Weighted clusters for the spin-3/2 Heisenberg model on the face-centred cubic lattice

Spins 3/2 sit on the infinite face-centred cubic lattice. Its 3D cell has one site (A), and A(1,0,0) is A shifted by (1,0,0) cells. Each cell's six bonds are equivalent, with J = 1: A–A(1,0,0), A–A(0,1,0), A–A(0,0,1), A–A(1,−1,0), A–A(1,0,1), A–A(0,1,1).
H = Σ J Sᵢ·Sⱼ counts each bond once, with ħ = 1. Bound the ground-state energy per site, e.

Bounds are rounded outwards (lower ones down, upper ones up), and a tiny safety margin can shift even round values. Unless stated otherwise, gaps and percentages come from the printed numbers.

Let c be the mean of ⟨S·S⟩ over the bonds. Then e = 6c. Adding angular momenta shows 6c ≥ −15/2 on a tetrahedron (A, A(1,0,0), A(0,1,0), A(0,0,−1)). Multiplying by 1 gives e ≥ −7.5000.

Any state bounds e from above. These repeat a unit along the given cell vectors, perhaps with commuting or disjoint gates on top, so that interval arithmetic can evaluate them on the infinite lattice.
optimized unit | repeated by | e ≤
two unentangled spins | (1,0,0) (1,−1,1) (0,1,1) | −4.5 + 10⁻⁶
two spins with 12 commuting gates exp(−iθSᶻSᶻ), one a bond, in local axes | (1,0,0) (1,−1,1) (0,1,1) | −5.0116
one 8-site cluster | (2,0,0) (1,0,2) (1,−2,0) | −4.7538
two 8-site clusters joined by eight 2-site gates | (3,0,1) (1,−2,1) (0,2,2) | −4.8337

For Anderson's cluster bound, spread one cell's total coupling, 6 for c, over the matching terms in a cluster, to make an operator W. Averaged over its symmetry copies, ⟨W⟩ = e in the ground state, so e ≥ λ for its lowest eigenvalue λ. The weights can be tuned, and other terms added with weights that cancel over equivalent places, since neither changes that average. These are five of 23 clusters tried with tuned weights, each the best trade-off of bound and simplicity in its size range, except IV, picked as a weaker contrast:
I, a tetrahedron: A, A(1,0,0), A(0,1,0), A(0,0,−1)
II, a triangle with two of its 22 neighbours: A, A(1,0,0), A(0,0,−1), A(0,1,0), A(0,−1,−1)
III, a bond with four of its 18 neighbours: A, A(1,0,0), A(0,1,0), A(0,0,−1), A(1,−1,0), A(1,0,1)
IV, a square with two of its 26 neighbours: A, A(1,0,0), A(1,1,1), A(0,1,1), A(0,1,0), A(1,0,1)
V, a triangle with five of its 22 neighbours: A, A(1,0,0), A(0,0,−1), A(0,1,0), A(0,−1,−1), A(1,−1,0), A(1,−1,−1), A(−1,0,−1)

The table has certified lower bounds on e, with the number of free weights in brackets. The gap is from a row's best bound to the best trial state's energy, relative to that energy's magnitude, 5.0116.
cluster | sites | bonds | equal weights | tuned weights | added pair terms | added four-site terms | gap | seconds
I | 4 | 6 | −7.5001 | none free | none free | none free | 50% | <0.1
II | 5 | 8 | −9.0001 | −7.2372 (4) | −7.2150 (8) | −7.1414 (9) | 42% | 0.2
III | 6 | 11 | −7.7728 | −6.8479 (2) | −6.7231 (4) | −6.5558 (5) | 31% | 0.8
IV | 6 | 12 | −9.0001 | none free | none free | none free | 80% | 0.1
V | 8 | 18 | −7.4017 | −6.5275 (6) | −6.4683 (18) | not run | 29% | 11
On V, tuned weights close 37% of the gap from −7.4017 and added pair terms 2.5%. The 5 sites of II beat the 6 of IV by 1.8587.

Number the sites of V from 1 to 8. Each row's terms share its weight evenly.
for | terms | equal weight | mean in a ground state of that W | tuned weight
c | 1–2, 1–5, 2–3, 3–5 | 4/3 | 0.358 | 1.99
c | 1–3 | 1/3 | −1.499 | 0.838
c | 1–4, 1–8, 3–4, 3–8 | 4/3 | −1.210 | 1.798
c | 1–6, 3–7 | 2/3 | −2.292 | 0.301
c | 2–4, 5–8 | 2/3 | −2.466 | 0.775
c | 2–6, 2–7, 5–6, 5–7 | 4/3 | −1.835 | 0.285
c | 6–7 | 1/3 | −0.441 | 0.013
Equal weights let c be −2.466 on 2–4 but 0.358 on the equivalent 1–2. Tuning gives these two terms the weights 0.39 and 0.50, and both means become −1.088 in a mixture of the tuned W's lowest states. For total Sᶻ = 0, 1, 2, 3, 4, W's lowest levels are −6.5291, −6.5291, −6.5290, −6.5251, −6.5062, and no other sector goes below the least of them. With these rounded weights, interval Cholesky factorization proves W ≥ −6.5291, so e ≥ −6.5291. The table's −6.5275 comes from a separate certificate, with the weights tuned to seven decimals.

That optimum still tells apart operators that the lattice makes equivalent. Added terms equalize the sets (a) and (b) in turn, each the best of up to four tried, using eight of the twelve further free weights.
set | added terms | mean just before its turn | weight
(a) | (S·S)² on 1–2, 1–5, 2–3, 3–5 | 5.698 | 0.0001
(a) | (S·S)² on 1–3 | 8.238 | 0.0085
(a) | (S·S)² on 1–4, 1–8, 3–4, 3–8 | 5.707 | −0.0108
(a) | (S·S)² on 1–6, 3–7 | 5.042 | −0.003
(a) | (S·S)² on 2–4, 5–8 | 8.504 | 0.0085
(a) | (S·S)² on 2–6, 2–7, 5–6, 5–7 | 4.682 | 0.0005
(a) | (S·S)² on 6–7 | 3.737 | −0.0038
(b) | (S·S)² on 1–7, 3–6 | 4.185 | −0.0448
(b) | (S·S)² on 2–5 | 4.592 | −0.0117
(b) | (S·S)² on 4–8 | 4.619 | 0.0565
The seven earlier weights are now 2.0148, 0.9083, 1.8251, 0.2548, 0.7658, 0.2337, −0.0025. With this rounding, W ≥ −6.4707, so e ≥ −6.4707, a gain of 0.0584. With unrounded weights, the two steps bring 81% and 19% of the gain. The table's −6.4683 comes from a separate certificate, with all 18 free weights tuned to seven decimals.

The best lower bound is the table's entry for V with added pair terms, whose certificate isn't printed. So −6.4683 ≤ e ≤ −5.0116, which is 0.5116 to 1.9683 below the unentangled state's −4.5.